Entropy of multiple bonds with restricted valence on the square lattice

Each edge of the infinite square lattice has a bond order from 0 to 2, and the four orders at a vertex must sum to 1 or 5. All such assignments have weight 1. Bound κ = lim Z^(1/N), where Z sums these weights on a rectangle of N vertices, with the outgoing edges free. The entropy per vertex is ln κ.

Bounds are rounded outwards (lower ones down, upper ones up), and the gaps between them come from the printed numbers.

Let λₙ and μₙ be the growth factors of Z per row on an open strip and on a cylinder, with rows of n vertices. Building Z column by column instead uses a matrix S that is symmetric, because the weights are mirror symmetric. Rayleigh's principle for S, with half of a strip as trial vector, gives κ^(n−m) ≥ λₙ/λₘ for even m < n, and tr Sⁿ gives κⁿ ≤ μₙ for even n (Calkin–Wilf).

Each growth factor is the top eigenvalue of a transfer matrix T, in which a row stands for the n edges that lead to the next. Rows equivalent under spatial symmetry form one class. Entry (i, j) sums the weights of all rows of class j that can follow one of class i. Rows that are forbidden, or that nothing can follow, are left out.

With no vertices a row is one free edge, so λ₀ = 3.
Strip of 1, on 0, 1, 2: T = [2 2 2; 2 2 3; 2 3 2] has the characteristic factor x² − 7x + 2, so λ₁ = (7 + √41)/2 ≈ 6.7016.
Strip of 2, on 00, 01, 02, 11, 12, 22: T = [2 2 2 2 2 2; 1 3 3 1 4 2; 1 3 4 2 3 1; 2 2 4 2 4 3; 1 4 3 2 4 2; 2 4 2 3 4 2] maps (12, 14, 14, 17, 16, 17) to (180, 211, 209, 257, 242, 257), so 209/14 ≤ λ₂ ≤ 242/16. Numerically, λ₂ ≈ 15.066.
Cylinder of 2, joined both ways round, on 00, 01, 02, 11, 12, 22: T = [2 0 0 2 0 2; 0 2 0 0 2 0; 0 0 4 0 0 0; 2 0 0 2 0 3; 0 2 0 0 3 0; 2 0 0 3 0 2] has the characteristic factor x² − 7x + 2, so μ₂ = (7 + √41)/2 ≈ 6.7016.
Strip of 3, on 000, 001, 002, 010, 011, 012, 020, 021, 022, 101, 102, 111, 112, 121, 122, 202, 212, 222: T = [2 2 2 1 2 0 0 2 2 0 2 2 2 0 2 0 1 2; 1 1 3 1 2 2 1 1 2 1 1 1 3 1 3 1 1 2; 1 3 2 0 2 2 1 2 2 1 2 2 2 1 3 1 0 1; 1 2 0 0 2 2 1 2 4 2 2 0 2 2 2 1 2 1; 1 2 2 1 1 2 1 4 3 1 3 1 3 1 3 1 2 2; 0 2 2 1 2 2 2 3 2 2 2 1 3 2 3 0 1 2; 0 2 2 1 2 4 2 2 2 0 2 2 2 0 2 2 1 0; 1 1 2 1 4 3 1 1 3 1 3 1 3 1 1 2 2 1; 1 2 2 2 3 2 1 3 2 1 3 2 3 1 2 1 2 1; 0 2 2 2 2 4 0 2 2 0 2 1 2 2 4 2 2 2; 1 1 2 1 3 2 1 3 3 1 3 1 2 2 3 2 1 1; 2 2 4 0 2 2 2 2 4 1 2 2 4 1 4 2 2 3; 1 3 2 1 3 3 1 3 3 1 2 2 3 2 5 1 1 2; 0 2 2 2 2 4 0 2 2 2 4 1 4 0 2 2 3 2; 1 3 3 1 3 3 1 1 2 2 3 2 5 1 3 1 2 2; 0 2 2 1 2 0 2 4 2 2 4 2 2 2 2 2 1 0; 1 2 0 2 4 2 1 4 4 2 2 2 2 3 4 1 0 1; 2 4 2 1 4 4 0 2 2 2 2 3 4 2 4 0 1 2] maps (32, 37, 37, 37, 45, 43, 36, 42, 45, 44, 43, 55, 52, 48, 52, 42, 49, 55) to (1076, 1264, 1248, 1255, 1525, 1445, 1230, 1423, 1513, 1499, 1470, 1849, 1768, 1626, 1764, 1412, 1667, 1859), so 1445/43 ≤ λ₃ ≤ 1470/43. Numerically, λ₃ ≈ 33.876.
Cylinder of 3, on 000, 001, 002, 011, 012, 022, 111, 112, 122, 222: T = [0 3 0 0 0 0 2 0 3 0; 1 0 1 2 0 3 0 2 0 1; 0 1 0 0 6 0 0 0 1 0; 0 2 0 0 4 0 1 0 4 0; 0 0 3 2 0 2 0 3 0 1; 0 3 0 0 4 0 2 0 3 0; 2 0 0 3 0 6 0 3 0 1; 0 2 0 0 6 0 1 0 3 0; 1 0 1 4 0 3 0 3 0 1; 0 3 0 0 6 0 1 0 3 0] maps (21, 24, 18, 27, 25, 30, 37, 29, 31, 31) to (239, 272, 205, 309, 286, 339, 421, 328, 355, 352), so 339/30 ≤ μ₃ ≤ 355/31. Numerically, μ₃ ≈ 11.385.

Each eigenvalue lies between a Rayleigh quotient and the largest ratio (Tv)ᵢ/vᵢ of a positive vector (Collatz–Wielandt), and what follows uses those enclosures unrounded, or the exact values. The table skips some odd n, takes the best m, and gives the least gap so far in ln κ over the entropy, Δ ≈ 0.810 per vertex.
n | m | κ ≥ | κ ≤ | gap/Δ | time
1 | 0 | 2.2338 | – | – | <0.01 s
2 | 0 | 2.2409 | 2.5888 | 18% | <0.01 s
3 | 2 | 2.2485 | – | 17% | <0.01 s
4 | 2 | 2.2485 | 2.2816 | 1.8% | <0.01 s
5 | 4 | 2.2486 | – | 1.8% | <0.01 s
6 | 4 | 2.2486 | 2.2532 | 0.25% | 0.01 s
8 | 6 | 2.24861 | 2.24939 | 0.043% | 0.1 s
10 | 8 | 2.24861 | 2.24878 | 0.0093% | 1 s
12 | 10 | 2.248617 | 2.248652 | 0.0019% | 14 s

The trial vector may also weight the states 0, 1, 2 along each side of the strip: (5, 6, 6) lifts √(λ₂/λ₀) from 2.24096 to 2.24793, and (15, 20, 19) lifts √(λ₄/λ₂) from 2.248552 to 2.248607.

Altogether 0.810315 ≤ ln κ ≤ 0.810331. With activities exp(∓0.01/2) for state 2, μ₁₂ gives κ ≤ 2.240424 and κ ≤ 2.256922. By convexity, with κ ≥ 2.248617, its share ρ of the edges obeys 0.3650 ≤ ρ ≤ 0.3687.